Density-matrix bounds for nitrosyl chloride (ClNO) as the orbital space grows

The model geometry is Cs, with these bond lengths in Å: N–Cl 1.96; N–O 1.13. Angle: O–N–Cl 114°. H(M) is the Coulomb Hamiltonian of 6 electrons in the 3 highest filled orbitals of restricted Hartree–Fock/cc-pVDZ and the first M − 3 of their MP2 natural virtual orbitals, with 13 inner orbitals (11 a′, 2 a″) kept full. This finite model is defined by its integrals in double precision, and its lower bounds say nothing about the continuum.

Orbitals (Cs labels; main atomic weights; outer means beyond the valence shells):
1 (a″): Cl 3pπ
2 (a′): Cl 3p
3 (a′): in-plane π*(N–O); Cl 3p 53%, O 2p 23%
4 (a′): σ*(N–Cl); N 2p 46%, Cl 3p 31%
5 (a″): partly outer
6 (a′), 7 (a″), 8 (a′), 9 (a″): outer Cl d
10 (a′): outer Cl p
11 (a′): outer Cl d
12 (a″): partly outer
13 (a′): outer Cl p

E(M) is its lowest singlet eigenvalue, in millihartree (mEh) from the Hartree–Fock determinant Φ, at −588.7160 hartree. How tight are the lower bounds at M = 4, 5, 7, 8, 9, 12 and 13, and does a bound for one space hold in the next?

Energy bounds are rounded outwards (lower ones down, upper ones up), and the tabulated MP2, CCSD and CCSD(T) energies towards E. The gaps and percentages that follow come from the printed numbers, and are rounded up where marked ≤.

⟨H⟩ is linear in the one- and two-electron density matrices (the moments), so its minimum under conditions that every state obeys is a lower bound, here certified in interval arithmetic. The minimizing moments are called the optimum. With annihilators a, occupations n = a†a and their total N, ⟨B†B⟩ ≥ 0 for any linear combination B of monomials aa (D), a†a† (Q) or a†a (G). For aaa (T1) or a†aa (T2), the three-electron terms cancel in ⟨B†B + BB†⟩ ≥ 0. The moments are spin-invariant, and obey the sum rules ⟨X(N − 6)⟩ = ⟨XS_z⟩ = 0 for X = 1 or a†a.

The MP2 occupations of orbitals 4 to 13 are 0.037, 0.012, 0.010, 0.010, 0.0093, 0.0073, 0.0070, 0.0068, 0.0015, 0.0014. Full CI gives the trial states Ψ, which are numerically exact.
M | determinants | totally symmetric singlet functions | distinct moments | E ≤
4 | C(4,3)² = 16 | 7 | 53 | −24.8994
5 | C(5,3)² = 100 | 28 | 106 | −36.3730
7 | C(7,3)² = 1,225 | 254 | 353 | −64.5298
8 | C(8,3)² = 3,136 | 606 | 583 | −79.6027
9 | C(9,3)² = 7,056 | 1,280 | 906 | −88.084
12 | C(12,3)² = 48,400 | 7,925 | 2,745 | −118.76
13 | C(13,3)² = 81,796 | 13,106 | 3,758 | −122.13

Lower bounds, each with its gap over the correlation energy −E(M) and its seconds (– was not run):
M | DQ | DQG | DQG+T1 | DQG+T1+T2
4 | −24.8995 (≤ 0.00041%, 0.02) | −24.8995 (≤ 0.00041%, 0.04) | −24.8995 (≤ 0.00041%, 0.05) | −24.8995 (≤ 0.00041%, 0.1)
5 | −93.5 (157%, 0.06) | −37.365 (2.7%, 0.09) | −36.748 (1.0%, 0.2) | −36.3847 (0.032%, 0.5)
7 | −243.8 (278%, 0.2) | −71.05 (10%, 0.3) | −66.66 (3.3%, 0.7) | −64.6605 (0.20%, 3.9)
8 | −360 (352%, 0.5) | −88.48 (11%, 0.7) | −84.36 (6.0%, 1.8) | −79.7953 (0.24%, 12)
9 | −389 (342%, 0.8) | −99.32 (13%, 1.7) | −95.59 (8.5%, 2.8) | −88.351 (0.30%, 30)
12 | −567 (377%, 11) | −130.67 (10%, 16) | −129.23 (8.8%, 36) | –
13 | −585 (379%, 24) | −133.91 (9.6%, 32) | – | –
At M = 4 there are only two holes, for which Q is exact.

At M = 5 (moments are uncertified), the DQG optimum violates T1, for example on orbitals 1 [Cl 3pπ], 3 [in-plane π*(N–O)], 4 [σ*(N–Cl)] and 5 [partly outer]. Take B₁ = a₅↑a₄↓a₃↑ and B₂ = a₅↓a₅↑a₁↑ (braces are anticommutators).
rounded mean of | Ψ | DQG
{B₁†, B₁} = n₃↑n₄↓n₅↑ + (1−n₃↑)(1−n₄↓)(1−n₅↑) = 1 − n₃↑ − n₄↓ − n₅↑ + n₃↑n₄↓ + n₃↑n₅↑ + n₄↓n₅↑ | 0.0034 | 0.0030
{B₂†, B₂} = n₁↑n₅↑n₅↓ + (1−n₁↑)(1−n₅↑)(1−n₅↓) | 0.0006 | 0.0001
{B₁†, B₂} = −[n₅↑ + (1−n₅↑)]a†₃↑a†₄↓a₅↓a₁↑ = −a†₃↑a†₄↓a₅↓a₁↑ | −0.0013 | −0.0021
In the last column the cross term's size exceeds the Cauchy–Schwarz limit √(0.0030×0.0001) = 0.0005. For B = B₁ + 2B₂, ⟨B†B + BB†⟩ = 0.0030 + 4×0.0001 − 4×0.0021 = −0.0050, against 0.0006 in Ψ. Alone, this 2×2 block gives E ≥ −37.211, closing 16% of the gap.

At M = 5, the DQG optimum violates T2, for example on orbitals 1 [Cl 3pπ], 3 [in-plane π*(N–O)], 4 [σ*(N–Cl)] and 5 [partly outer]. Take B₁ = a†₅↓a₅↑a₃↑ and B₂ = a†₄↓a₅↑a₁↑.
rounded mean of | Ψ | DQG
{B₁†, B₁} = n₃↑n₅↑(1−n₅↓) + (1−n₃↑)(1−n₅↑)n₅↓ = n₅↓ + n₃↑n₅↑ − n₃↑n₅↓ − n₅↑n₅↓ | 0.0035 | 0.0033
{B₂†, B₂} = n₁↑(1−n₄↓)n₅↑ + (1−n₁↑)n₄↓(1−n₅↑) | 0.0006 | −0.0001
{B₁†, B₂} = −[n₅↑ + (1−n₅↑)]a†₃↑a†₄↓a₅↓a₁↑ = −a†₃↑a†₄↓a₅↓a₁↑ | −0.0013 | −0.0021
The last column's −0.0001 for B₂ is already impossible, and the cross term makes it worse. For B = B₁ + 2B₂, ⟨B†B + BB†⟩ = 0.0033 − 4×0.0001 − 4×0.0021 = −0.0055, against 0.0007 in Ψ. Alone, this 2×2 block gives E ≥ −37.125, closing 24% of the gap.

At M = 7, the DQG optimum violates T1, for example on orbitals 3 [in-plane π*(N–O)], 4 [σ*(N–Cl)] and 5 [partly outer]. For B = a₅↑a₄↑a₃↑, {B†, B} = n₃↑n₄↑n₅↑ + (1−n₃↑)(1−n₄↑)(1−n₅↑) = 1 − n₃↑ − n₄↑ − n₅↑ + n₃↑n₄↑ + n₃↑n₅↑ + n₄↑n₅↑ has the mean 0.0003 in Ψ, but −0.0017 in that optimum. Alone, this inequality gives E ≥ −70.65, closing 6.1% of the gap.

At M = 7, the DQG optimum violates T2, for example on orbitals 1 [Cl 3pπ], 3 [in-plane π*(N–O)], 4 [σ*(N–Cl)] and 5 [partly outer]. Take B₁ = a†₃↓a₅↓a₃↑ and B₂ = a†₁↑a₄↑a₃↑.
rounded mean of | Ψ | DQG
{B₁†, B₁} = n₃↑(1−n₃↓)n₅↓ + (1−n₃↑)n₃↓(1−n₅↓) = n₃↓ − n₃↑n₃↓ + n₃↑n₅↓ − n₃↓n₅↓ | 0.0046 | 0.0028
{B₂†, B₂} = (1−n₁↑)n₃↑n₄↑ + n₁↑(1−n₃↑)(1−n₄↑) | 0.0014 | −0.0005
{B₁†, B₂} = −[n₃↑ + (1−n₃↑)]a†₁↑a†₅↓a₄↑a₃↓ = −a†₁↑a†₅↓a₄↑a₃↓ | 0.0013 | 0.0026
The last column's −0.0005 for B₂ is already impossible, and the cross term makes it worse. For B = B₁ − B₂, ⟨B†B + BB†⟩ = 0.0028 − 0.0005 − 2×0.0026 = −0.0029, against 0.0034 in Ψ. Alone, this 2×2 block gives E ≥ −70.88, closing 2.6% of the gap.

The best bounds enclose the fall in E at each step. The last two columns name the first trial state that lies below the smaller space's lower bound.
step | at least | at most | undercuts DQG | undercuts DQ
4 → 5 | −24.8995 − (−36.3730) = 11.4735 | −24.8994 − (−36.3847) = 11.4853 | M = 5 | M = 5
5 → 7 | −36.3847 − (−64.5298) = 28.1451 | −36.3730 − (−64.6605) = 28.2875 | M = 7 | M = 12
7 → 8 | −64.6605 − (−79.6027) = 14.9422 | −64.5298 − (−79.7953) = 15.2655 | M = 8 | none here
8 → 9 | −79.7953 − (−88.084) = 8.2887 | −79.6027 − (−88.351) = 8.7483 | M = 12 | none here
9 → 12 | −88.351 − (−118.76) = 30.409 | −88.084 − (−129.23) = 41.146 | M = 12 | none here
12 → 13 | −129.23 − (−122.13) = −7.1, but 0 since the spaces are nested | −118.76 − (−133.91) = 15.15 | none here | none here
So a bound does not carry over: the best one for M = 4, 5, 7, 8 or 9 is provably false in the next space.

Floating-point approximations, and the side of E(M) on which the bounds put them:
M | MP2 | CCSD | CCSD(T)
4 | −14.2 above | −24.8995 undecided | −24.8995 undecided
5 | −26.1 above | −36.233 above | −36.306 above
7 | −50.0 above | −64.26 above | −64.410 above
8 | −66.2 above | −79.04 above | −79.38 above
9 | −73.9 above | −87.11 above | −87.82 above
12 | −102.2 above | −115.8 above | −117.97 above
13 | −104.8 above | −118.7 above | −121.22 above
With all 30 virtual orbitals, MP2 gives −109.1.